Two-mode Dicke model of 2 + 10 qubits with a diamagnetic term and a direct dipole coupling

Qubits with Pauli matrices X, Y, Z form groups of N = 2 and 10, and Σₛ sums over group s. They couple to two untruncated modes through q = a + a†, q′ = b + b† and yₛ = ΣₛXᵢ/√Nₛ. In units of a's quantum,
H = a†a + 2.25b†b + 0.125Σ₁Zᵢ + 0.75Σ₂Zᵢ + 0.25q² + 0.25qy₁ + 0.25qy₂ − 0.5q′y₁ + 0.5q′y₂ + 0.5y₁y₂.
Enclose the ground energy E over all spin sectors, and ⟨q²⟩.

Bounds are rounded outwards (lower ones down, upper ones up), and product states' energies are rounded up. Gaps come from the printed numbers.

With |A|² = A†A, a†a = |a − a†|²/4 + q²/4 − 1/2, so the commuting coordinates x = (q, q′, y₁, y₂) have the potential xᵀKx/4, with K = [2, 0, 0.5, 0.5; 0, 2.25, −1, 1; 0.5, −1, 0, 1; 0.5, 1, 1, 0]. The qubits' splittings are Δ = 0.25, 1.5. If each group were an oscillator (Holstein–Primakoff), the squared frequencies would be the eigenvalues of diag(1, 2.25, 0.25, 1.5)(K + diag(0, 0, 0.25, 1.5)), so z⁴ − 9.375z³ + 21.84765625z² − 8.5283203125z − 15849/2048 = 0 and z ≈ −0.407, 1.26, 2.51, 6.01. A negative root means that ⟨X⟩ = 0 is unstable at large N, so there is no estimate. A product state with ⟨X⟩ = 0.993, −0.503, and each mode in its best Gaussian state, gives E ≤ −8.4191. Ritz's method on 16368 permutation-symmetric states about ⟨X⟩ = 0 gives E ≤ −8.4948, a gain of C ≈ 0.0757.

From below, subtract |A|²/4 for one operator A on each mode and each qubit, as if the ground state were a Gaussian in x.
For a: A = (a − a†) + 1.4q − 0.015q′ + 0.19y₁ + 0.194y₂. Its commutator leaves (1.4 − 1)/2 = 0.2.
For b: A = 1.5(b − b†) − 0.022q + 1.469q′ − 0.883y₁ + 0.443y₂. Its commutator leaves (2.2035 − 2.25)/2 = −0.02325.
For a qubit of group 1: A = −icY + 1.43(X − y₁/√2) + (0.02q − 0.062q′ + 0.242y₁ + 0.116y₂)/√2. Its own X has the weight 1.43 + (0.242 − 1.43)/2 = 0.836, so c = 0.25/0.836 ≈ 0.29904 makes the commutator supply 0.125Z. In the sum over the group, Σ(X − y/√N)² = N − y² and its cross terms cancel, so the group costs 2(c² + 1.43²)/4 ≤ 1.0672.
For a qubit of group 2: A = −icY + 1.324(X − y₂/√10) + (0.192q + 0.292q′ + 1.08y₁ + 1.226y₂)/√10. Its own X has the weight 1.324 + (1.226 − 1.324)/10 = 1.3142, so c = 1.5/1.3142 ≈ 1.14138, and the cost is 10(c² + 1.324²)/4 ≤ 7.6394.
Let W's rows be the linear forms in x that end each A. What is left of K is
K + diag(0, 0, 1.43², 1.324²) − WᵀW = [0.002252, −0.001506, 0.002374, 0.000434; −0.001506, 0.002706, −0.000379, 0.001343; 0.002374, −0.000379, 0.004147, 0.002157; 0.000434, 0.001343, 0.002157, 0.002559].
That is positive semidefinite, with the nonzero pivots 0.0023, 0.0017, 7.8e-4, 5.4e-4, so E ≥ 0.2 − 0.02325 − 1.0672 − 7.6394 = −8.52985.

With more digits, and with parts of W left out:
restriction | lower bound | gap/C | time
no x in the modes' A (adiabatic) | −10.254 | 23 | 20 ms
W diagonal | −10.009 | 20 | 10 ms
no q or q′ in the qubits' A | −8.574 | 1.0 | 10 ms
no y in the modes' A | −9.324 | 11 | 20 ms
no restriction | −8.5276 | 0.43 | 20 ms

Re-optimized squares give H + 0.05q² ≥ −8.4919 and H − 0.05q² ≥ −8.5653. Subtracting E ≤ −8.4948 and dividing shows 0.058 ≤ ⟨q²⟩ ≤ 1.41 in the ground state, where a's vacuum has 1.

With one thing changed, and C taken afresh in each row:
change | product state's ⟨X⟩ | its energy | oscillator estimate | E | gap/C
mode–qubit couplings × 0.25 | 0.937, −0.28 | −7.7011 | unstable | [−7.7778, −7.7688] | 0.13
× 0.5 | 0.965, −0.323 | −7.812 | unstable | [−7.895, −7.879] | 0.24
× 0.75 | 0.983, −0.395 | −8.032 | unstable | [−8.125, −8.101] | 0.35
× 1.5 | 0.998, −0.757 | −10.086 | unstable | [−10.222, −10.160] | 0.84
× 2 | 0.999, −0.898 | −13.401 | unstable | [−13.527, −13.447] | 1.7
each N × 4 | 0.993, −0.503 | −34.297 | unstable | [−34.389, −34.363] | 0.39
each N × 20 | 0.993, −0.503 | −172.318 | unstable | [−172.407, −172.383] | 0.37